Certified correlations of the spin-(½, 1) Heisenberg two-leg ladder

Each cell n ∈ ℤ has spins aₙ and bₙ of lengths ½ and 1 (ħ = 1), and

H = Σₙ [aₙ·aₙ₊₁ + bₙ·bₙ₊₁ + 2 aₙ·bₙ].

Bound the mean of O = bₙ·bₙ₊₁, averaged over n, in every ground state, and then other correlations.

Bounds are rounded outwards (lower ones down, upper ones up). Widths come from the printed bounds.

The spectrum of O runs from −2 to 1. A matrix-product state of bond dimension χ = 48 has energy at most U = −3.1318 per cell. A ground state of H is a trial state for H + tΣₙO, so if that operator's energy is at least L(t), then t⟨O⟩ ≥ L(t) − U.

For t = 2, that operator is the sum of the translates of

K = a₂·a₃ + 1.5 b₁·b₂ + 1.5 b₂·b₃ + 1.75 a₂·b₂ + 0.25 a₃·b₃.

The lowest sectors of K begin at −4.520 for total spin 0, −6.022 for 1 and −5.149 for 2. So ⟨O⟩ ≥ (−6.022 + 3.1318)/2 ≥ −1.446.

For t = −1, take

K = a₁·a₂ + a₁·b₁ + a₂·b₂.

For total spin 0, with a₁ + b₁ of length ½ or 3/2, the matrix is [[−25/12, −√2/3], [−√2/3, 7/12]]. The sectors of K begin at −(3 + 4√2)/4 ≈ −2.1642 for total spin 0, −2.063 for 1, −1.031 for 2 and 1.25 for 3. So ⟨O⟩ ≤ (−2.165 + 3.1318)/(−1) ≤ −0.966.

Averaged over translations, any state's density matrix on the consecutive sites a₁, b₁, a₂, b₂, a₃, b₃, a₄, b₄, a₅ (written a₁…a₅) has equal marginals on its first and last seven spins. Minimizing the energy over all such matrices, at round values of t picked with hindsight from the optimization below, gives:

t | L(t) | ⟨O⟩
−2 | −2.526 | ≤ −0.302
−1 | −2.097 | ≤ −1.034
−0.5 | −2.625 | ≤ −1.013
1 | −4.453 | ≥ −1.322
2 | −5.769 | ≥ −1.319
5 | −9.945 | ≥ −1.363

With t optimized for each side, and shown rounded, the interval closes as follows. Each row rests on separate certificates, which are not printed. Widths are fractions of the operator's spectral range.

best cluster tried of each length, by L(0) | L(0) | best t (lower, upper) | ⟨O⟩ | width | time
a₁…b₂ | −3.75001 | 8.5, −1.065 | −1.980 to −0.999 | 33% | 0.08 s
b₁…b₃ | −3.286 | 2.69, −1.036 | −1.435 to −1.022 | 14% | 0.1 s
b₁…a₄ | −3.259 | 2.19, −1.056 | −1.374 to −1.030 | 11% | 0.1 s
a₁…a₄ | −3.238 | 1.833, −0.99 | −1.360 to −1.032 | 11% | 0.2 s
a₁…b₄ | −3.238 | 1.86, −0.99 | −1.360 to −1.032 | 11% | 0.7 s
a₁…a₅ | −3.205 | 1.46, −0.823 | −1.316 to −1.040 | 9.2% | 3 s

Without any U, a₁…a₅ allows −1.501 to 1; with U = −2.24999 (χ = 1), −1.494 to −0.203; with U = −2.917 (χ = 2), −1.402 to −0.830; with U = −3.084 (χ = 4), −1.343 to −0.987; with U = −3.1231 (χ = 8), −1.321 to −1.029.

The same method bounds other means. The last two columns, from the density matrix that gives L(0) and from the trial state, are uncertified.

operator | spectral range | proved on a₁…a₅ | width | at L(0) | trial state
aₙ·aₙ₊₁ | 1 | −0.348 to −0.149 | 20% | −0.257 | −0.244
bₙ·bₙ₊₁ | 3 | −1.316 to −1.040 | 9.2% | −1.197 | −1.133
aₙ·bₙ | 1.5 | −0.967 to −0.735 | 15% | −0.875 | −0.878
bₙ·aₙ₊₁ | 1.5 | 0.341 to 0.484 | 9.5% | 0.433 | 0.414
bₙ·aₙ₊₂ | 1.5 | −0.533 to −0.169 | 24% | −0.370 | −0.294
aₙ·aₙ₊₂ | 1 | 0.054 to 0.226 | 17% | 0.160 | 0.129
bₙ·bₙ₊₂ | 3 | 0.492 to 0.942 | 15% | 0.778 | 0.636
bₙ·aₙ₊₃ | 1.5 | 0.098 to 0.466 | 25% | 0.363 | 0.214
aₙ·aₙ₊₃ | 1 | −0.301 to −0.009 | 29% | −0.173 | −0.097

These averages over n have consequences. The spins bₙ and bₙ₊₁ are entangled for at least some n, as −1.04 < −1, the limit for separable states. The spins aₙ and bₙ are entangled for at least some n, as −0.735 < −0.5.